Thermal correlation of the spin-½ transverse-field Ising ferromagnet on the honeycomb lattice at T = 6

The infinite honeycomb lattice has sites A and B in each cell (x,y). The bonds are A–B, A–B(−1,0), A–B(0,−1) and their translates, where a bare letter means cell 0. Each site has Pauli matrices X, Y, Z, and H is the sum of −XᵢXⱼ over bonds and −3 Zᵢ over sites. Bound ⟨X₁X₂⟩, where spin 1 is on A and spin 2 is on B, in any equilibrium state at temperature T = 6 that has all of H's symmetries.

Bounds are rounded outwards (lower ones down, upper ones up), unless marked "about". Gaps come from the printed numbers.

In equilibrium no local operator a can lower the free energy, which gives the energy–entropy balance ⟨a†[H,a]⟩/T ≥ ⟨a†a⟩ ln(⟨a†a⟩/⟨aa†⟩). The right side is convex, and so at least its tangent (1 + t)⟨a†a⟩ − c⟨aa†⟩ whenever c ≥ eᵗ.

Number the nearby sites 3 = B(−1,0), 4 = B(0,−1), 5 = A(1,0), 6 = A(0,1). Then [H, X₁] = −6iY₁ and [H, Z₁] = 2iY₁X₂ + 2iY₁X₃ + 2iY₁X₄, and so on. Symmetry, with complex conjugation, reduces the averages needed below to m₁ = ⟨X₁X₂⟩, m₂ = ⟨Z₁Z₂⟩, m₃ = ⟨Z₁⟩, m₄ = ⟨Y₁Y₂⟩, m₅ = ⟨Z₁X₂X₃⟩, m₆ = ⟨X₂X₃⟩ and m₇ = ⟨X₁X₂Z₃⟩. Each inequality is scaled to whole numbers.

For a lower bound:
a = Z₂ has ⟨a†a⟩ = 1, ⟨aa†⟩ = 1 and ⟨a†[H,a]⟩ = 6m₁, and with t = 0, c = 1 gives m₁ ≥ 0.
So m₁ ≥ 0.

For an upper bound:
a = Z₂ + X₁X₂ + Z₁ has ⟨a†a⟩ = 3 + 2m₂, ⟨aa†⟩ = 3 + 2m₂ and ⟨a†[H,a]⟩ = 8m₃ + 8m₄ − 8m₅, and with t = 0, c = 1 gives m₃ + m₄ − m₅ ≥ 0.
a = Z₂ + iX₁Y₂ − iY₁X₂ − Z₁ has ⟨a†a⟩ = 4 + 4m₁ − 4m₂ + 4m₄, ⟨aa†⟩ = 4 − 4m₁ − 4m₂ − 4m₄ and ⟨a†[H,a]⟩ = 8 + 24m₁ − 8m₂ + 8m₄ + 16m₆, and with t = 1, c = 11/4 gives 13 − 45m₁ − 13m₂ − 53m₄ + 8m₆ ≥ 0.
a = X₂ − iY₂ − Z₁X₂ + iZ₁Y₂ has ⟨a†a⟩ = 4 − 4m₂, ⟨aa†⟩ = 4 + 4m₂ − 8m₃ and ⟨a†[H,a]⟩ = 24 + 20m₁ − 24m₂ + 4m₄, and with t = 3/2, c = 9/2 gives 18 + 5m₁ + 36m₂ − 54m₃ + m₄ ≥ 0.
a = X₁Z₂ − iY₁Z₂ − Z₁X₂ + iZ₁Y₂ has ⟨a†a⟩ = 4 − 2m₁ + 4m₃ − 2m₄, ⟨aa†⟩ = 4 − 2m₁ − 4m₃ − 2m₄ and ⟨a†[H,a]⟩ = 24 + 16m₁ + 4m₂ + 28m₃ − 12m₄ − 8m₅ − 16m₆ + 16m₇, and with t = 3/2, c = 9/2 gives 18 − 2m₁ + m₂ − 35m₃ − 9m₄ − 2m₅ − 4m₆ + 4m₇ ≥ 0.
Stationarity, ⟨[H, X₁Y₂]⟩ = 0, gives −3m₁ + m₃ + 3m₄ + 2m₅ = 0.
Added with weights 176, 8, 3, 3, 91, these make 212 − 624m₁ + 7m₂ + m₄ + 52m₆ + 12m₇ ≥ 0. As no m exceeds 1 in size, m₁ ≤ 71/156, about 0.455.

Imposing this for every a on k connected sites, at 12 equally spaced t up to ±1.375, with stationarity and positive density matrices on k + 1 sites, is a semidefinite program. Gaps are relative to the last interval's midpoint, 0.157.
k | shapes of k sites | unknown averages | m₁ ≥ | m₁ ≤ | gap | time
1 | 1 | 4 | −0.006 | 0.965 | 618% | 0.09 s
2 | 1 | 12 | 0.081 | 0.274 | 123% | 0.1 s
3 | 1 | 74 | 0.109 | 0.205 | 61% | 1 s

At k = 3, the range is [−0.725, 0.725] without the balance inequalities, [0.108, 0.377] with only the negative t, [0.088, 0.213] with only the positive t, and [0.105, 0.216] with four t up to ±1.125. Leaving out stationarity gives [0.086, 0.243]. At other temperatures, with the t spaced to suit, it is [0.038, 0.045] at T = 24, [0.068, 0.096] at T = 12, [0.134, 0.348] at T = 3 and [0.130, 0.383] at T = 3/2.